Sharing out the kinetic energy in HeH₄⁵⁺ as a piece of the body-centred cubic lattice

Nuclei 1–5, of charges 1, 1, 2, 1, 1, are fixed at (0,1,1), (1,0,0), (2,1,1), (3,2,0) and (4,3,1), in units of 1/√3. An electron in ℝ³, at distances r₁, …, r₅ from them, has H = −½Δ − 1/r₁ − 1/r₂ − 2/r₃ − 1/r₄ − 1/r₅ in atomic units. How well do fragments of fewer than 5 nuclei bound its ground energy E from below?

Bounds are rounded outwards (lower ones down, upper ones up). Gaps, and the percentages of them closed, come from the printed bounds.

The point group is C₁, and no two sites are equivalent. The distances are
site | to 1 | to 2 | to 3 | to 4 | to 5
1 | 0 | 1 | 1.15 | 1.91 | 2.58
2 | 1 | 0 | 1 | 1.63 | 2.52
3 | 1.15 | 1 | 0 | 1 | 1.63
4 | 1.91 | 1.63 | 1 | 0 | 1
5 | 2.58 | 2.52 | 1.63 | 1 | 0

If H is an average of Hamiltonians with charges on fewer sites, E is at least the average of their ground energies, since H's ground state is a trial state for each of these fragments. Single atoms do best with charge 6 each and the weights 1/6, 1/6, 1/3, 1/6 and 1/6, which gives E ≥ −18. For more sites, a search with linear programs picks weights, and charges in steps of 0.5. Beyond pairs it skips some sets of sites, favouring the most spread out. Pairs are certified in spheroidal coordinates, larger fragments by Birman–Schwinger.

With nearest-neighbour pairs:
−½Δ − 4/r₁ − 2/r₂ (sites 1 apart) ≥ −10.049, weight 1/4
−½Δ − 2/r₂ − 4/r₃ (sites 1 apart) ≥ −10.049, weight 1/4
−½Δ − 4/r₃ − 2/r₄ (sites 1 apart) ≥ −10.049, weight 1/4
−½Δ − 2/r₄ − 4/r₅ (sites 1 apart) ≥ −10.049, weight 1/4
The charges add up: (1/4)(4) = 1 on {1}; (1/4)(2) + (1/4)(2) = 1 on {2}; (1/4)(4) + (1/4)(4) = 2 on {3}; (1/4)(2) + (1/4)(2) = 1 on {4}; (1/4)(4) = 1 on {5}. So E ≥ −(1/4)(10.049) − (1/4)(10.049) − (1/4)(10.049) − (1/4)(10.049) ≥ −10.049.

With all pairs:
−½Δ − 3/r₁ − 3/r₃ (sites 1.15 apart) ≥ −7.657, weight 1/3
−½Δ − 3/r₂ − 3/r₄ (sites 1.63 apart) ≥ −6.573, weight 1/3
−½Δ − 3/r₃ − 3/r₅ (sites 1.63 apart) ≥ −6.573, weight 1/3
The charges add up: (1/3)(3) = 1 on {1}; (1/3)(3) = 1 on {2}; (1/3)(3) + (1/3)(3) = 2 on {3}; (1/3)(3) = 1 on {4}; (1/3)(3) = 1 on {5}. So E ≥ −(1/3)(7.657) − (1/3)(6.573) − (1/3)(6.573) ≥ −6.935.

With triples:
−½Δ − 2/r₁ − 2/r₃ − 2/r₄ (sites 1.15, 1.91, 1 apart) ≥ −5.953, weight 1/2
−½Δ − 2/r₂ − 2/r₃ − 2/r₅ (sites 1, 2.52, 1.63 apart) ≥ −5.454, weight 1/2
The charges add up: (1/2)(2) = 1 on {1}; (1/2)(2) = 1 on {2}; (1/2)(2) + (1/2)(2) = 2 on {3}; (1/2)(2) = 1 on {4}; (1/2)(2) = 1 on {5}. So E ≥ −(1/2)(5.953) − (1/2)(5.454) ≥ −5.704.

With quadruples:
−½Δ − 1.5/r₁ − 1.5/r₂ − 2/r₃ − 2.5/r₅ (sites 1, 1.15, 2.58, 1, 2.52, 1.63 apart) ≥ −6.542, weight 2/9
−½Δ − 2/r₁ − 2/r₃ − 1.5/r₄ − 0.5/r₅ (sites 1.15, 1.91, 2.58, 1, 1.63, 1 apart) ≥ −5.695, weight 1/3
−½Δ − 1.5/r₂ − 2/r₃ − 1/r₄ − 0.5/r₅ (sites 1, 1.63, 2.52, 1, 1.63, 1 apart) ≥ −4.873, weight 2/9
−½Δ − 1.5/r₂ − 2/r₃ − 1/r₄ − 1/r₅ ≥ −5.180, weight 1/9
−½Δ − 1.5/r₂ − 2/r₃ − 1.5/r₄ − 0.5/r₅ ≥ −5.424, weight 1/9
The charges add up: (2/9)(1.5) + (1/3)(2) = 1 on {1}; (2/9)(1.5) + (2/9)(1.5) + (1/9)(1.5) + (1/9)(1.5) = 1 on {2}; (2/9)(2) + (1/3)(2) + (2/9)(2) + (1/9)(2) + (1/9)(2) = 2 on {3}; (1/3)(1.5) + (2/9)(1) + (1/9)(1) + (1/9)(1.5) = 1 on {4}; (2/9)(2.5) + (1/3)(0.5) + (2/9)(0.5) + (1/9)(1) + (1/9)(0.5) = 1 on {5}. So E ≥ −(2/9)(6.542) − (1/3)(5.695) − (2/9)(4.873) − (1/9)(5.180) − (1/9)(5.424) ≥ −5.614.

All 5 nuclei together, with 8 Sturmian shells each, give −5.514 ≤ E ≤ −5.478 in 1.4 s. Gaps are measured from −5.478.
fragments | site sets tried | lower | gap/(−E) | previous gap closed | added time
atoms | 5 | −18 | 229% | – | –
nearest-neighbour pairs | 4 | −10.049 | 83% | 63% | 0.3 s
all pairs | 10 | −6.935 | 27% | 68% | 0.4 s
triples | 7 | −5.704 | 4.1% | 84% | 6.7 s
quadruples | 4 | −5.614 | 2.5% | 40% | 18 s

By weight, the chosen pairs are 1.47 apart, against 1.54 over all 10 pairs. Searching again without one pair takes −6.935 to −7.194 for {3,5}, −6.990 for {1,3} and −6.990 for {2,4}. The pair bound lets each fragment choose its own state, with these uncertified moments:
state | ⟨−½Δ⟩ | ⟨1/r⟩ at 1 | ⟨1/r⟩ at 2 | ⟨1/r⟩ at 3 | ⟨1/r⟩ at 4 | ⟨1/r⟩ at 5
{1,3}, charges 3, 3 | 4.05 | 1.95 | – | 1.95 | – | –
{2,4}, charges 3, 3 | 3.96 | – | 1.76 | – | 1.76 | –
{3,5}, charges 3, 3 | 3.96 | – | – | 1.76 | – | 1.76
all 5 | 2.3 | 0.916 | 1.07 | 2.06 | 1.05 | 0.621
On average they pay 3.99 of kinetic energy for 10.9 of attraction, where the real state pays 2.3 for 7.8.

The nuclei repel by at least 10.87, so the −10.049 from nearest-neighbour pairs, unlike the atoms' bound, puts this geometry above −2, the energy of He⁺ and 4 distant bare nuclei.